From DQG towards DQG+T1+T2, one inequality at a time: cyclobutanone (C₄H₆O) with C1–O at 2.4 Å, (6e, 5o)

The model geometry is C2v, with these bond lengths in Å: C1–O 1.20; C1–C2, C1–C4 1.51; C2–C3, C3–C4 1.54; C2–H1, C2–H2, C4–H5, C4–H6 1.09; C3–H3, C3–H4 1.09. Angles: C4–C3–C2 90°, H3–C3–C2 114°, H1–C2–C3 116°. Dihedrals: H1–C2–C3–C4 116°, C4–C3–C2–C1 0°, O–C1–C2–C3 180°, H3–C3–C2–C1 about 116°. From there C1–O is set to 2.4 Å, the pieces moving rigidly. H is the Coulomb Hamiltonian of 6 electrons in the 5 natural orbitals of a ¹A₁ CASSCF/6-31G solution, with 16 inner orbitals (8 a₁, 1 a₂, 2 b₁, 5 b₂) kept full. This finite model is defined by its integrals in double precision, and its lower bounds say nothing about the continuum.

Orbitals (C2v labels; main atomic weights):
1 (a₁): mixed; O 2s 58%, C2/C4 2p 18%
2 (a₁): σ(C1–O); O 2p 56%, C1 2p 30%
3 (b₁): π(C1–O); O 2p 55%, C1 2p 42%
4 (b₁): π*(C1–O); C1 2p 50%, O 2p 45%
5 (a₁): σ*(C1–O); O 2p 44%, C1 2p 36%

The determinant Φ with occupations |22200⟩ lies at −229.2146 hartree. E is H's lowest singlet eigenvalue, in millihartree (mEh) from there, and −E will be called the correlation energy. Starting from the DQG lower bound, how much does each short violated inequality of type T1 or T2 buy?

Energy bounds are rounded outwards (lower ones down, upper ones up). The gaps and percentages that follow come from the printed numbers.

⟨H⟩ is linear in the one- and two-electron density matrices (the moments), so its minimum under conditions that every state obeys is a lower bound, here certified in interval arithmetic. The minimizing moments are called the optimum. With annihilators a, occupations n = a†a and their total N, ⟨B†B⟩ ≥ 0 for any linear combination B of monomials aa (D), a†a† (Q) or a†a (G). For aaa (T1) or a†aa (T2), the three-electron terms cancel in ⟨B†B + BB†⟩ ≥ 0. The moments are spin-invariant, and obey the sum rules ⟨X(N − 6)⟩ = ⟨XS_z⟩ = 0 for X = 1 or a†a.

Full CI (28 ¹A₁ functions) gives a state Ψ with the leading weights |22200⟩ 0.429, |22020⟩ 0.238, |21111⟩ 0.151, |20202⟩ 0.099, |20022⟩ 0.081, |21021⟩ 0.00055 and occupations 1.999, 1.487, 1.208, 0.792, 0.515. With such a weight, Φ may lie well above the Hartree–Fock determinant, which would make relative gaps look smaller. Ψ proves E ≤ −340.154 and is numerically exact, so a lower bound's gap to that is its own slack. DQG gives E ≥ −346.12, a gap of 1.8% of the correlation energy, and DQG+T1+T2 gives E ≥ −341.622 (0.43%, in 0.2 s). Each step below finds a few monomials that expose a violation in the last optimum, imposes the condition on all their combinations (a small block of its matrix), and minimizes again. Progress is given as a share of the way from DQG to DQG+T1+T2. Moments are uncertified, and those of the DQG optimum include the occupations 1.999, 1.513, 1.231, 0.769, 0.489.

Step 1. The optimum violates T2 on orbitals 2 [σ(C1–O)], 3 [π(C1–O)], 4 [π*(C1–O)] and 5 [σ*(C1–O)]. Take B₁ = a†₄↓a₅↑a₃↑ and B₂ = a†₅↓a₅↑a₂↑ (braces are anticommutators).
rounded mean of | Ψ | DQG
{B₁†, B₁} = n₃↑(1−n₄↓)n₅↑ + (1−n₃↑)n₄↓(1−n₅↑) = n₄↓ − n₃↑n₄↓ + n₃↑n₅↑ − n₄↓n₅↑ | 0.338 | 0.405
{B₂†, B₂} = n₂↑n₅↑(1−n₅↓) + (1−n₂↑)(1−n₅↑)n₅↓ | 0.098 | 0.032
{B₁†, B₂} = −[n₅↑ + (1−n₅↑)]a†₃↑a†₅↓a₄↓a₂↑ = −a†₃↑a†₅↓a₄↓a₂↑ | −0.178 | −0.150
In the last column the cross term's size exceeds the Cauchy–Schwarz limit √(0.405×0.032) = 0.114. For B = B₁ + 2B₂, ⟨B†B + BB†⟩ = 0.405 + 4×0.032 − 4×0.150 = −0.067, against 0.018 in Ψ. Then E ≥ −345.65, up by 0.47, and 10% of the way.

Step 2. The optimum violates T2 on orbitals 3 [π(C1–O)], 4 [π*(C1–O)] and 5 [σ*(C1–O)]. Take B₁ = a†₃↓a₅↑a₄↑, B₂ = a†₄↓a₅↑a₃↑ and B₃ = a†₄↓a₅↑a₄↑.
rounded mean of | Ψ | after step 1
{B₁†, B₁} = (1−n₃↓)n₄↑n₅↑ + n₃↓(1−n₄↑)(1−n₅↑) = n₃↓ − n₃↓n₄↑ − n₃↓n₅↑ + n₄↑n₅↑ | 0.510 | 0.553
{B₂†, B₂} = n₃↑(1−n₄↓)n₅↑ + (1−n₃↑)n₄↓(1−n₅↑) | 0.338 | 0.340
{B₃†, B₃} = n₄↑(1−n₄↓)n₅↑ + (1−n₄↑)n₄↓(1−n₅↑) | 0.014 | −0.002
{B₁†, B₂} = −[n₅↑ + (1−n₅↑)]a†₄↑a†₄↓a₃↓a₃↑ = −a†₄↑a†₄↓a₃↓a₃↑ | 0.409 | 0.428
{B₁†, B₃} = −[n₄↑n₅↑ − (1−n₄↑)(1−n₅↑)]a†₄↓a₃↓ = (1 − n₄↑ − n₅↑)a†₄↓a₃↓ | −0.007 | 0.004
{B₂†, B₃} = [(1−n₄↓)n₅↑ − n₄↓(1−n₅↑)]a†₃↑a₄↑ = −(n₄↓ − n₅↑)a†₃↑a₄↑ | −0.007 | 0.026
The last column's −0.002 for B₃ is already impossible, and the cross terms make it worse. For B = 2B₁ − 3B₂ + 4B₃, ⟨B†B + BB†⟩ = 4×0.553 + 9×0.340 − 16×0.002 − 12×0.428 + 16×0.004 − 24×0.026 = −0.456, against 0.454 in Ψ. Then E ≥ −344.85, up by 0.80, and 28% of the way.

Step 3. The optimum violates T2 on orbitals 2 [σ(C1–O)], 4 [π*(C1–O)] and 5 [σ*(C1–O)]. Take B₁ = a†₅↓a₅↑a₄↑ and B₂ = a†₄↓a₅↑a₂↑.
rounded mean of | Ψ | after step 2
{B₁†, B₁} = n₄↑n₅↑(1−n₅↓) + (1−n₄↑)(1−n₅↑)n₅↓ = n₅↓ + n₄↑n₅↑ − n₄↑n₅↓ − n₅↑n₅↓ | 0.014 | 0.000
{B₂†, B₂} = n₂↑(1−n₄↓)n₅↑ + (1−n₂↑)n₄↓(1−n₅↑) | 0.001 | −0.002
{B₁†, B₂} = −[n₅↑ + (1−n₅↑)]a†₄↑a†₄↓a₅↓a₂↑ = −a†₄↑a†₄↓a₅↓a₂↑ | 0.000 | −0.010
The last column's −0.002 for B₂ is already impossible, and the cross term makes it worse. For B = B₁ + B₂, ⟨B†B + BB†⟩ = 0.000 − 0.002 − 2×0.010 = −0.022, against 0.015 in Ψ. Then E ≥ −344.74, up by 0.11, and 31% of the way.

Step 4. The optimum violates T2 on orbitals 2 [σ(C1–O)], 3 [π(C1–O)], 4 [π*(C1–O)] and 5 [σ*(C1–O)]. Take B₁ = a†₃↓a₃↑a₂↑ and B₂ = a†₅↓a₄↑a₃↑.
rounded mean of | Ψ | after step 3
{B₁†, B₁} = n₂↑n₃↑(1−n₃↓) + (1−n₂↑)(1−n₃↑)n₃↓ = n₃↓ + n₂↑n₃↑ − n₂↑n₃↓ − n₃↑n₃↓ | 0.014 | 0.001
{B₂†, B₂} = n₃↑n₄↑(1−n₅↓) + (1−n₃↑)(1−n₄↑)n₅↓ | 0.001 | −0.001
{B₁†, B₂} = −[n₃↑ + (1−n₃↑)]a†₂↑a†₅↓a₄↑a₃↓ = −a†₂↑a†₅↓a₄↑a₃↓ | −0.003 | −0.010
The last column's −0.001 for B₂ is already impossible, and the cross term makes it worse. For B = B₁ + B₂, ⟨B†B + BB†⟩ = 0.001 − 0.001 − 2×0.010 = −0.020, against 0.009 in Ψ. Then E ≥ −344.67, up by 0.07, and 32% of the way.

Step 5. The optimum violates T2 on orbitals 3 [π(C1–O)], 4 [π*(C1–O)] and 5 [σ*(C1–O)]. Take B₁ = a†₄↓a₅↑a₄↑ and B₂ = a†₅↓a₄↑a₃↑.
rounded mean of | Ψ | after step 4
{B₁†, B₁} = n₄↑(1−n₄↓)n₅↑ + (1−n₄↑)n₄↓(1−n₅↑) = n₄↓ − n₄↑n₄↓ + n₄↑n₅↑ − n₄↓n₅↑ | 0.014 | 0.001
{B₂†, B₂} = n₃↑n₄↑(1−n₅↓) + (1−n₃↑)(1−n₄↑)n₅↓ | 0.001 | 0.000
{B₁†, B₂} = [n₄↑ + (1−n₄↑)]a†₅↑a†₅↓a₄↓a₃↑ = a†₅↑a†₅↓a₄↓a₃↑ | 0.000 | −0.007
In the last column B₂ has a mean square of about zero, which by Cauchy–Schwarz leaves no room for such a cross term. For B = B₁ + B₂, ⟨B†B + BB†⟩ = 0.001 + 0.000 − 2×0.007 = −0.013, against 0.015 in Ψ. Then E ≥ −344.58, up by 0.09, and 34% of the way.

Step 6. The optimum violates T2 on orbitals 2 [σ(C1–O)], 3 [π(C1–O)] and 4 [π*(C1–O)]. Take B₁ = a†₄↓a₄↑a₂↑ and B₂ = a†₃↓a₃↑a₂↑.
rounded mean of | Ψ | after step 5
{B₁†, B₁} = n₂↑n₄↑(1−n₄↓) + (1−n₂↑)(1−n₄↑)n₄↓ = n₄↓ + n₂↑n₄↑ − n₂↑n₄↓ − n₄↑n₄↓ | 0.039 | 0.047
{B₂†, B₂} = n₂↑n₃↑(1−n₃↓) + (1−n₂↑)(1−n₃↑)n₃↓ | 0.014 | 0.001
{B₁†, B₂} = [n₂↑ + (1−n₂↑)]a†₃↓a†₄↑a₄↓a₃↑ = a†₃↓a†₄↑a₄↓a₃↑ | 0.023 | 0.019
In the last column the cross term's size exceeds the Cauchy–Schwarz limit √(0.047×0.001) = 0.007. For B = B₁ − 2B₂, ⟨B†B + BB†⟩ = 0.047 + 4×0.001 − 4×0.019 = −0.025, against 0.003 in Ψ. Then E ≥ −344.43, up by 0.15, and 38% of the way.

Step 7. The optimum violates T1 on orbitals 2 [σ(C1–O)], 3 [π(C1–O)], 4 [π*(C1–O)] and 5 [σ*(C1–O)]. Take B₁ = a₅↑a₃↓a₃↑ and B₂ = a₄↓a₃↑a₂↑.
rounded mean of | Ψ | after step 6
{B₁†, B₁} = n₃↑n₃↓n₅↑ + (1−n₃↑)(1−n₃↓)(1−n₅↑) = 1 − n₃↑ − n₃↓ − n₅↑ + n₃↑n₃↓ + n₃↑n₅↑ + n₃↓n₅↑ | 0.3380 | 0.3286
{B₂†, B₂} = n₂↑n₃↑n₄↓ + (1−n₂↑)(1−n₃↑)(1−n₄↓) | 0.0143 | 0.0015
{B₁†, B₂} = −[n₃↑ + (1−n₃↑)]a†₃↓a†₅↑a₄↓a₂↑ = −a†₃↓a†₅↑a₄↓a₂↑ | 0.0672 | 0.0430
In the last column the cross term's size exceeds the Cauchy–Schwarz limit √(0.3286×0.0015) = 0.0222. For B = B₁ − 5B₂, ⟨B†B + BB†⟩ = 0.3286 + 25×0.0015 − 10×0.0430 = −0.0639, against 0.0235 in Ψ. Then E ≥ −344.28, up by 0.15, and 41% of the way.

Step 8. The optimum violates T2 on orbitals 2 [σ(C1–O)], 3 [π(C1–O)], 4 [π*(C1–O)] and 5 [σ*(C1–O)]. Take B₁ = a†₄↓a₃↑a₂↑, B₂ = a†₂↓a₅↑a₂↑ and B₃ = a†₂↓a₄↑a₃↑.
rounded mean of | Ψ | after step 7
{B₁†, B₁} = n₂↑n₃↑(1−n₄↓) + (1−n₂↑)(1−n₃↑)n₄↓ = n₄↓ + n₂↑n₃↑ − n₂↑n₄↓ − n₃↑n₄↓ | 0.510 | 0.554
{B₂†, B₂} = n₂↑(1−n₂↓)n₅↑ + (1−n₂↑)n₂↓(1−n₅↑) | 0.098 | 0.074
{B₃†, B₃} = (1−n₂↓)n₃↑n₄↑ + n₂↓(1−n₃↑)(1−n₄↑) | 0.001 | 0.000
{B₁†, B₂} = −[n₂↑ + (1−n₂↑)]a†₂↓a†₃↑a₅↑a₄↓ = −a†₂↓a†₃↑a₅↑a₄↓ | −0.208 | −0.194
{B₁†, B₃} = [n₃↑ + (1−n₃↑)]a†₂↑a†₂↓a₄↓a₄↑ = a†₂↑a†₂↓a₄↓a₄↑ | −0.013 | −0.001
{B₂†, B₃} = [(1−n₂↓) + n₂↓]a†₂↑a†₅↑a₄↑a₃↑ = a†₂↑a†₅↑a₄↑a₃↑ | 0.007 | 0.009
For B = B₁ + 3B₂ − 4B₃, the last column gives ⟨B†B + BB†⟩ = 0.554 + 9×0.074 + 16×0.000 − 6×0.194 + 8×0.001 − 24×0.009 = −0.152, against 0.096 in Ψ. Then E ≥ −344.22, up by 0.06, and 42% of the way.

Some later steps, taken in the same way:
step | type | the block's lowest eigenvalue | E ≥ | of the way | gap over −E
10 | T2 | −0.0037 | −343.99 | 47% | 1.1%
15 | T2 | −0.0018 | −343.50 | 58% | 0.98%
20 | T2 | −0.0013 | −343.43 | 60% | 0.96%
30 | T2 | −0.00038 | −343.30 | 63% | 0.92%
40 | T2 | −0.00028 | −343.25 | 64% | 0.91%

At step 10, withdrawing the block of step 1, 2, 3, 4, 5, 6, 7 or 8 would cost under 0.01, 0.64, 0.06, 0.01, under 0.01, under 0.01, 0.27 or 0.06 mEh. After step 40, the whole matrices still have an eigenvalue of −0.0027 in T1 and −0.0090 in T2.